Bounds on Li₂He⁶⁺ (isosceles triangle with apex angle 120°, R = 1 bohr) carried over from other molecules

Two electrons move in the continuum around fixed nuclei: Li(1) and He are each a distance R from Li(2), at an angle of 120°, where R = 1. In atomic units Ĥ = h₁ + h₂ + 1/r₁₂, with h = −∇²/2 − 3/r_Li(1) − 3/r_Li(2) − 2/r_He. Energies omit the nuclear repulsion, 6/1 + 9/1 + 6/1.732 ≈ 18.464. The point group is Cs, with Li(1) at (0.78, 0, 0), Li(2) at (−0.18, −0.28, 0) and He at (−0.90, 0.42, 0). How well do certified results for other charges and sizes bound the energy E of its lowest singlet and triplet, with no new integral?

Bounds are rounded outwards (lower ones down, upper ones up), with L/κ and its weighted sum rounded down and the cost of missing charge up. Percentages come from the printed numbers.

Let another molecule have the certified lower bound L, and fit on some of these centres when enlarged κ times. Scaling gives κT − ΣZ/r + 1/r₁₂ ≥ L/κ with its charges Z, where T is the kinetic energy. From a library of solved molecules of comparable charge and size, a linear program picks some, with weights w that use no more repulsion than Ĥ has (Σw ≤ 1), and leave a share t = 1 − Σwκ ≥ 0 of T. If charges totalling z are missing once w is rounded down, they and tT are bounded like a hydrogenic atom, which costs z²/t for singlets and 5z²/(8t) for triplets. Then E is at least Σ wL/κ less that cost. Each row names a molecule, its charges and the centres that it is put on, and κ is the first two centres' distance here over that in the molecule (rounded up if irrational).

singlets of diatomics | L | κ | Z at Li(1) | Z at Li(2) | Z at He | L/κ | w
Li₂⁴⁺ (3, 3) on Li(1), Li(2) | −13.512 | 1/1.25 = 0.8 | 3 | 3 | 0 | −16.890 | 0.267
Li₂⁴⁺ (3, 3) on Li(1), He | −11.539 | 1.732051/2 ≈ 0.86603 | 3 | 0 | 3 | −13.325 | 0.032
Be₂⁶⁺ (4, 4) on Li(1), Li(2) | −23.854 | 1/1 = 1 | 4 | 4 | 0 | −23.854 | 0.299
Be₂⁶⁺ (4, 4) on Li(2), He | −23.854 | 1/1 = 1 | 0 | 4 | 4 | −23.854 | 0.25
C₂¹⁰⁺ (6, 6) on Li(1), He | −44.857 | 1.732051/1.25 ≈ 1.38565 | 6 | 0 | 6 | −32.373 | 0.15
weighted sum |  | 0.99816046 | 2.993 | 2.997 | 1.996 | −22.8879 | 0.998

With z = 0.007 + 0.003 + 0.004 and t = 0.00183954, E ≥ −22.8879 − 0.1066 = −22.9945.

singlets of up to three centres | L | κ | Z at Li(1) | Z at Li(2) | Z at He | L/κ | w
He₂H³⁺ (2, 2, 1) on Li(1), Li(2), He | −8.182 | 1/1.25 = 0.8 | 2 | 2 | 1 | −10.228 | 5/13
He₃⁴⁺ (2, 2, 2) on Li(1), Li(2), He | −7.411 | 1/2 = 0.5 | 2 | 2 | 2 | −14.822 | 1/13
Li₂H⁵⁺ (3, 3, 1) on Li(1), Li(2), He | −16.519 | 1/1 = 1 | 3 | 3 | 1 | −16.519 | 1/13
Be₂Li⁹⁺ (4, 4, 3) on Li(1), Li(2), He | −32.680 | 1/0.8 = 1.25 | 4 | 4 | 3 | −26.144 | 6/13
weighted sum |  | 1 | 3 | 3 | 2 | −18.4112 | 1

No charge is missing, so E ≥ −18.4112. From above, the library's best singlet trial function for this shape, that of Be₂Li⁹⁺ (4, 4, 3) on Li(1), Li(2), He, with κ = 1.25, has T ≤ 13.922, 1/r₁₂ ≤ 1.852 and Σ1/r ≥ 4.137 at Li(1), 6.170 at Li(2) and 2.407 at He, so E ≤ 13.922/1.25² + (1.852 − 3·4.137 − 3·6.170 − 2·2.407)/1.25 ≤ −18.196.

triplets of diatomics | L | κ | Z at Li(1) | Z at Li(2) | Z at He | L/κ | w
Li₂⁴⁺ (3, 3) on Li(1), Li(2) | −12.860 | 1/1.25 = 0.8 | 3 | 3 | 0 | −16.075 | 0.004
Li₂⁴⁺ (3, 3) on Li(2), He | −12.860 | 1/1.25 = 0.8 | 0 | 3 | 3 | −16.075 | 0.331
Be₂⁶⁺ (4, 4) on Li(1), Li(2) | −22.842 | 1/1 = 1 | 4 | 4 | 0 | −22.842 | 0.497
C₂¹⁰⁺ (6, 6) on Li(1), He | −44.837 | 1.732051/1.25 ≈ 1.38565 | 6 | 0 | 6 | −32.359 | 0.156
NC¹¹⁺ (7, 6) on He, Li(1) | −54.574 | 1.732051/1 ≈ 1.73206 | 6 | 0 | 7 | −31.509 | 0.009
weighted sum |  | 0.99674994 | 2.99 | 2.993 | 1.992 | −22.0692 | 0.997

With z = 0.01 + 0.007 + 0.008 and t = 0.00325006, E ≥ −22.0692 − 0.1202 = −22.1894.

triplets of up to three centres | L | κ | Z at Li(1) | Z at Li(2) | Z at He | L/κ | w
He₂H³⁺ (2, 2, 1) on Li(1), Li(2), He | −7.364 | 1/1.25 = 0.8 | 2 | 2 | 1 | −9.205 | 5/13
He₃⁴⁺ (2, 2, 2) on Li(1), Li(2), He | −7.241 | 1/2 = 0.5 | 2 | 2 | 2 | −14.482 | 1/13
Li₂H⁵⁺ (3, 3, 1) on Li(1), Li(2), He | −15.162 | 1/1 = 1 | 3 | 3 | 1 | −15.162 | 1/13
Be₂Li⁹⁺ (4, 4, 3) on Li(1), Li(2), He | −30.391 | 1/0.8 = 1.25 | 4 | 4 | 3 | −24.313 | 6/13
weighted sum |  | 1 | 3 | 3 | 2 | −17.0421 | 1

No charge is missing, so E ≥ −17.0421. From above, the library's best triplet trial function for this shape, that of Be₂Li⁹⁺ (4, 4, 3) on Li(1), Li(2), He, with κ = 1.25, has T ≤ 17.345, 1/r₁₂ ≤ 1.163 and Σ1/r ≥ 5.255 at Li(1), 5.193 at Li(2) and 2.367 at He, so E ≤ 17.345/1.25² + (1.163 − 3·5.255 − 3·5.193 − 2·2.367)/1.25 ≤ −16.831.

Solving this system directly shows the losses. In brackets is each bound's distance from the direct upper bound, relative to the ionization energy (the ion's ground energy, from a separate trial function, less this level's upper bound: −9.882 + 18.252 = 8.370 for ¹A′, −9.882 + 16.877 = 6.995 for ³A′):

spin | direct enclosure | direct, without electron repulsion | carried lower bounds | carried upper bound
singlet | [−18.253267, −18.252997] | −19.770 (18%) | −22.9945 (57%), −18.4112 (1.9%) | −18.196 (0.68%)
triplet | [−16.878202, −16.877960] | −17.813 (13%) | −22.1894 (76%), −17.0421 (2.3%) | −16.831 (0.67%)

The carried bounds alone put the triplet at least 1.1539 above the singlet.